Ising star of seven spins with a mode that stretches one bond

With Pauli matrices X, Y, Z, and no cut-off on the quanta, whose energy is the unit,
H = h + a†a + gV(a + a†), g = 0.8,
h = X₁ + X₂ + X₃ + X₄ + X₅ + X₆ + X₇ − 0.25(Z₁Z₂ + Z₁Z₃ + Z₁Z₄ + Z₁Z₅ + Z₁Z₆ + Z₁Z₇),
V = Z₁Z₄.
Enclose the lowest energy E.

Bounds are rounded outwards (lower ones down, upper ones up). Gaps come from the printed numbers.

h has the lowest level −7.0952. With |A|² = A†A, dropping |a + gV|² leaves h − 0.64V² ≥ −7.736, where
V² = 1.
The bound ignores the commutators
C = [h, V] = −2i(Y₁Z₄ + Z₁Y₄),
D = [V, C] = −4(X₁ + X₄),
C†C = 8 + 8X₁X₄.

Eigenstates have ⟨[H, Va]⟩ = ⟨(C − V)a − gV²⟩ = 0. Adding cg times this and its adjoint turns the square into |a + g(1 − c)V − gcC|², and leaves h − g²[(1 + c²)V² − c(1 − c)D + c²C†C]. Its lowest level, a lower bound on E for any c, is at least −7.526 at c = 0.05, −7.396 at 0.1, −7.345 at 0.15, −7.372 at 0.2 and −7.477 at 0.25 (near the best of eleven values tried, 50 ms in all). For c = 0.15 the operator is
h − 0.6544V² + 0.0816D − 0.0144C†C = −0.7696 + 0.6736(X₁ + X₄) + X₂ + X₃ + X₅ + X₆ + X₇ − 0.25(Z₁Z₂ + Z₁Z₃ + Z₁Z₄ + Z₁Z₅ + Z₁Z₆ + Z₁Z₇) − 0.1152X₁X₄.

The adiabatic bound works with the coordinate q = (a + a†)/2 instead. The zero-point energy of an oscillator of frequency κ gives a†a ≥ (1 − κ²)q² − (1 − κ)/2, and what is left can be minimized at each q. The lowest level of h + 1.6qV is concave in q, so it lies above its chords, and its slope is at most 1.6 in size. At q = −1, −0.8, …, 1 it is at least −7.825, −7.614, −7.428, −7.275, −7.162, −7.096, −7.081, −7.119, −7.206, −7.338, −7.506. With κ = 0.55 the worst piece is −6.87 + 0.93q + 0.6975q² − 0.225, at q ≈ −0.667, so E ≥ −7.405. A finer and wider grid gives −7.403 at κ = 0.55, and a coherent state at q = −0.25 gives E ≤ −7.123.

Ritz gives −7.230 with 1 quantum, −7.2513 with 2 and −7.255584 with 4. From below, E ≥ x if every 128×128 pivot Fₙ = h + n − x − (n + 1)g²VFₙ₊₁⁻¹V is positive, where a completed square shows Fₙ ≥ n/2 for large n. With that and Ritz at 16 quanta, E is in [−7.2556443, −7.2556442] (0.4 s). Relative to the shift from h's level (≈ 0.160) the gaps are 300% (square), 56% (commutator) and 92% (adiabatic).

uncertified means | h | D | C†C
lowest level at c = 0 | −7.10 | 7.78 | 15.68
at c = 0.15 | −7.09 | 7.66 | 15.60
Ritz state, with ⟨a†a⟩ ≈ 0.085 | −6.97 | 7.15 | 15.63

As g varies, with the lower bounds on the left:
g | square | commutator (c) | adiabatic (κ) | E | coherent state
0.2 | −7.136 | −7.111 (0.15) | −7.132 (0.95) | [−7.104, −7.103] | −7.095
0.4 | −7.256 | −7.157 (0.15) | −7.193 (0.88) | [−7.132, −7.131] | −7.098
0.6 | −7.456 | −7.235 (0.15) | −7.278 (0.75) | [−7.180, −7.179] | −7.104
0.8 | −7.736 | −7.345 (0.15) | −7.403 (0.55) | [−7.256, −7.255] | −7.123
1.2 | −8.536 | −7.684 (0.15) | −7.870 (0.25) | [−7.565, −7.564] | −7.430
1.6 | −9.656 | −8.416 (0.1) | −8.782 (0.1) | [−8.350, −8.349] | −8.308